The quadrupole moment Θ_zz of xenon difluoride from density matrices under an energy cap

Xenon difluoride, XeF₂, is linear, in the order F–Xe–F along z. It has F–Xe = 1.99 Å. Ĥ is the Coulomb Hamiltonian of 10 electrons (34 more are frozen) in 8 orbitals: 2πg⁴ 6σg² 3πu⁴ of Hartree–Fock (RHF) in def2-TZVP (whose core potential replaces a further 28 electrons, not counted in the labels), and the span of their 3 most occupied MP2 natural virtuals. Its rounded integrals define a finite-basis problem, not the continuum one. Energies are in mEh, with totals counted from E(RHF) = −527.071 Eh. The Fock levels are 2πg −633, 6σg −545, 3πu −510, 5σu 180 and 3πg 746. Percentages are uncertified weights of vectors in excitations i → a of the RHF determinant (only the largest are listed).

ψ is the lowest of 178 ¹Ag states (in D₂h), and A is the quadrupole moment Θ_zz, ½Σq(3z² − r²) over all charges q, about the centre of nuclear charge (in ea₀²). Operators are projected on these states. Enclose ⟨A⟩ in ψ by semidefinite programs over the 196 elements of the one- and two-electron density matrices, given the electron number N, the spin S and an upper bound U on the energy. Bounds are rounded outwards. Widths are taken from the printed bounds; other table entries, intermediate steps and diagnostics use unrounded values.

The one-electron matrix of A has the rounded eigenvalues −14 (×2), −13.12, −6.4 (×2), −6.24, −2.76 (×2), and the nuclei and frozen electrons add 79.77. Filling the unrounded ones from either end with 5 pairs gives A₋ = −28.1 ≤ A ≤ A₊ = 30.7. Shell by shell, RHF gives 79.773 (nuclei and frozen electrons) − 4×13.350 (2πg) − 2×13.118 (6σg) − 4×2.755 (3πu) ≈ −10.9. Every state has ⟨O†O⟩ ≥ 0 for O ~ aa (D), a†a† (Q) and a†a (G), and ⟨O†O + OO†⟩ ≥ 0 for aaa (T1) and a†aa (T2). For O ~ a†a that keep its spin and spatial symmetry, the eigenstate ψ also obeys 2 Brillouin equations ⟨[Ĥ, O]⟩ = 0 (B) and, being the lowest, stability, ⟨[O†, [Ĥ, O]]⟩ ≥ 0 (St). So ⟨A⟩ lies between the extremes of A over all density matrices that pass these tests and have ⟨Ĥ⟩ ≤ U; no gap is needed. With U = −44.89, from full CI, verified dual solutions give these intervals, whose widths are in units of 0.370, the distance from RHF's −10.885 to the uncertified true −10.515:
conditions | largest block | seconds | energy ≥ | ⟨A⟩ | width
D and occupations ≤ 2 | 10 | 0.10 | −5737 | [−27.4, 15.4] | 120
DQ | 10 | 0.15 | −204 | [−12.6, −4.6] | 22
DQG | 12 | 0.31 | −48.0 | [−10.92, −10.02] | 2.4
DQG + B | 12 | 0.30 | −48.0 | [−10.66, −10.25] | 1.1
DQG + T1 + T2 | 74 | 3.7 | −44.973 | [−10.59, −10.44] | 0.41
DQG + T1 + T2 + B | 74 | 3.5 | −44.973 | [−10.544, −10.480] | 0.17

B removes 54% of the DQG width. It cannot raise the energy bound, since the relaxed set is closed under orbital rotations. T1 and T2 take the distance from that bound to U from 3.11 to 0.083, for which a square-root law predicts a width of 0.9×√(0.083/3.11) ≈ 0.15; it is 0.15. Keeping occupations between 0 and 2, DQG + B gives [−10.67, −10.22] without D, [−10.81, −9.97] without Q and [−11.4, −5.5] without G.

On states of this N and S, with the squares O†O sorted by O's spin, the DQG certificates read, with rounded multipliers, A + 10.92 ⪰ 0.0672(U − Ĥ) + squares, whose mean in ψ includes 74% from singlet G, 11% from triplet G and 6.5% from triplet Q; and −10.02 − A ⪰ 0.0772(U − Ĥ) + squares, whose mean in ψ includes 74% from singlet G, 11% from triplet G and 7.7% from singlet Q. DQG's extreme one-electron density matrices (uncertified) differ most in:
element | of A | at the minimum | in ψ | at the maximum
2πg–3πg | 2.12 | −0.028 | 0.013 | 0.054
5σu | −6.24 | 0.036 | 0.040 | 0.060
6σg | −13.12 | 1.970 | 1.962 | 1.946
3πg (one orbital) | −7.04 | 0.009 | 0.009 | 0.012
The minimum has |⟨[Ĥ, O]⟩| = 120 for the rotation of 2πg into 3πg, and a violated doublet T2 condition, led by a†(2πg) a(2πg) a(3πg). The maximum has |⟨[Ĥ, O]⟩| = 120 for the rotation of 2πg into 3πg, and a violated doublet T2 condition, led by a†(2πg) a(2πg) a(3πg).

Looser caps give these intervals, beside the extremes over genuine states under the same cap:
cap U | all ¹Ag states (uncertified) | DQG | DQG + B | DQG + B + St
none | – | [−28.1, 30.7] | [−28.1, 30.3] | [−28.1, 16.5]
0 (RHF) | [−12.0, −8.6] | [−12.1, −8.4] | [−11.2, −9.1] | [−11.2, −9.1]
−43.8 (CISD) | [−10.77, −10.24] | [−11.0, −9.9] | [−10.69, −10.21] | [−10.69, −10.21]
−44.89 (full CI) | [−10.541, −10.488] | [−10.92, −10.02] | [−10.66, −10.25] | [−10.66, −10.25]

Under the RHF cap, DQG + B gives a narrower interval than perfect knowledge of which density matrices belong to states would. With no cap, B and St leave 76% of DQG's interval, and B alone 99%. The RHF value, −10.8854, is first excluded by DQG + B, and DQG + T1 + T2 + B proves that correlation in this space raises ⟨A⟩ by 0.341 to 0.406 ea₀². ⟨A⟩ is negative, as DQ is the first to prove.